An electron and a repulsive charge in a disc with a magnetic field: local-energy bounds

In effective atomic units, H = ½(−i∇ + A)² + 1/r acts in the 2D continuum region r < 6, with ψ = 0 at r = 6. The vector potential A_φ = 0.025r describes a uniform field B = 0.05. States go as e^(imφ). Bound E, the second level with m = −3, from both sides. Levels are counted within that sector.

Bounds, including intermediate ones, are rounded outwards (lower ones down, upper ones up). Gaps and shortfalls come from the printed numbers.

Here ½(m/r + A_φ)² = 4.5/r² − 0.075 + 0.0003125r². Since 1/r − 0.075 + 0.0003125r² ≥ 0.102, and the second level without it is at least 1.323, E ≥ 1.425.

Put r = 6x and write the radial function as r³ f(x). On 0 < x < 1,
  Hf = [−100x f″ − 700f′ + (1200 − 540x + 81x³)f]/(7200x).
The boundary condition is f(1) = 0. Any such f with one simple node and a bounded local energy e = Hf/f is the second eigenfunction of H − e, with eigenvalue 0, so E lies between the extremes of e. The node is put at x = 2/3. For e to stay finite, f needs f′(0) = (12/7)f(0) (the cusp), f″(1) = −7f′(1) and f″(2/3) = −(21/2)f′(2/3).

The simplest choice is f = 868 + 1488x − 15445x² + 27812x³ − 19703x⁴ + 4980x⁵ = (1 − x)(2 − 3x)(434 + 1829x − 3801x² + 1660x³). Then e = (13014440 − 14678860x + 4079694x² − 748251x³ − 307881x⁴ + 134460x⁵)/(3124800 + 13168800x − 27367200x² + 11952000x³), which is least near x = 0.65 and greatest at x = 0, so 1.45 ≤ E ≤ 4.17.

Degree 8 allows:
  f = (1 − x)(2 − 3x)(14 + 59x + 41x² − 192x³ − 114x⁴ + 336x⁵ − 138x⁶) = 28 + 48x − 171x² − 412x³ + 855x⁴ + 666x⁵ − 2298x⁶ + 1698x⁷ − 414x⁸,
  f′ = 48 − 342x − 1236x² + 3420x³ + 3330x⁴ − 13788x⁵ + 11886x⁶ − 3312x⁷,
  f″ = −342 − 2472x + 10260x² + 13320x³ − 68940x⁴ + 71316x⁵ − 23184x⁶,
  7200x·Hf = 316080x + 881280x² − 3819792x³ − 2410632x⁴ + 16869249x⁵ − 18602412x⁶ + 7984575x⁷ − 1359774x⁸ + 37422x⁹ + 137538x¹⁰ − 33534x¹¹,
  e = (52680 + 278580x − 19202x² − 867647x³ + 671227x⁴ − 120864x⁵ + 21762x⁶ + 9072x⁷ − 3726x⁸)/(33600 + 141600x + 98400x² − 460800x³ − 273600x⁴ + 806400x⁵ − 331200x⁶).
Expand both polynomials in x^j(1 − x)^(8 − j):
j | numerator | denominator | ratio
0 | 52680 | 33600 | 1.568
1 | 700020 | 410400 | 1.706
2 | 3405898 | 2030400 | 1.677
3 | 7817401 | 4984800 | 1.568
4 | 9482862 | 6206400 | 1.528
5 | 6203914 | 3909600 | 1.587
6 | 2047252 | 1228800 | 1.666
7 | 292965 | 208800 | 1.403
8 | 21882 | 14400 | 1.520
The denominators are positive, so f has no other zero and e is a weighted mean of the ratios. Rows 7 and 1 prove 1.403 ≤ E ≤ 1.706. Subdivision sharpens that to 1.492 ≤ E ≤ 1.651, with e least near x = 0.96.

The next level in the sector is Δ ≈ 1.07 higher. Polynomials that share a numerical solution's node, near x = 0.6703, are fitted to flatten e about its energy. Checked exactly, they give:
degree | lower | upper | gap/Δ | seconds
7 | 1.42 | 1.75 | 0.31 | 0.01
9 | 1.561 | 1.583 | 0.021 | 0.02
11 | 1.5703 | 1.5714 | 0.0010 | 0.03
13 | 1.570825 | 1.570862 | 3.5e-5 | 0.04
16 | 1.570842552 | 1.570842635 | 7.8e-8 | 0.06

At E ≈ 1.571 the eigenfunction's series begins 1 + 1.71x − 6.12x² − 10.2x³ + 15.1x⁴ + 25.4x⁵, and f/28 begins 1 + 1.71x − 6.11x² − 14.7x³ + 30.5x⁴ + 23.8x⁵. The printed f of degree 8 has ⟨r⟩ ≈ 3.575, against 3.588 for the eigenfunction (both uncertified). Its bounds are 0.15 Δ apart, while its mean energy is only 2.2e-4 Δ above E (from unrounded values). With the node held at 2/3, the fit of degree 16 gives only 1.536 ≤ E ≤ 1.591, a gap of 0.051 Δ. The comparison bound falls short of the best upper bound by 0.14 Δ (potential's minimum).

Local-energy bounds on the same level with ∂ψ/∂r = −σψ at r = 6:
σ | lower | upper
0 | 1.1113 | 1.1114
0.2 | 1.1499 | 1.1500
2 | 1.3744 | 1.3745
∞ (ψ = 0) | 1.5708 | 1.5709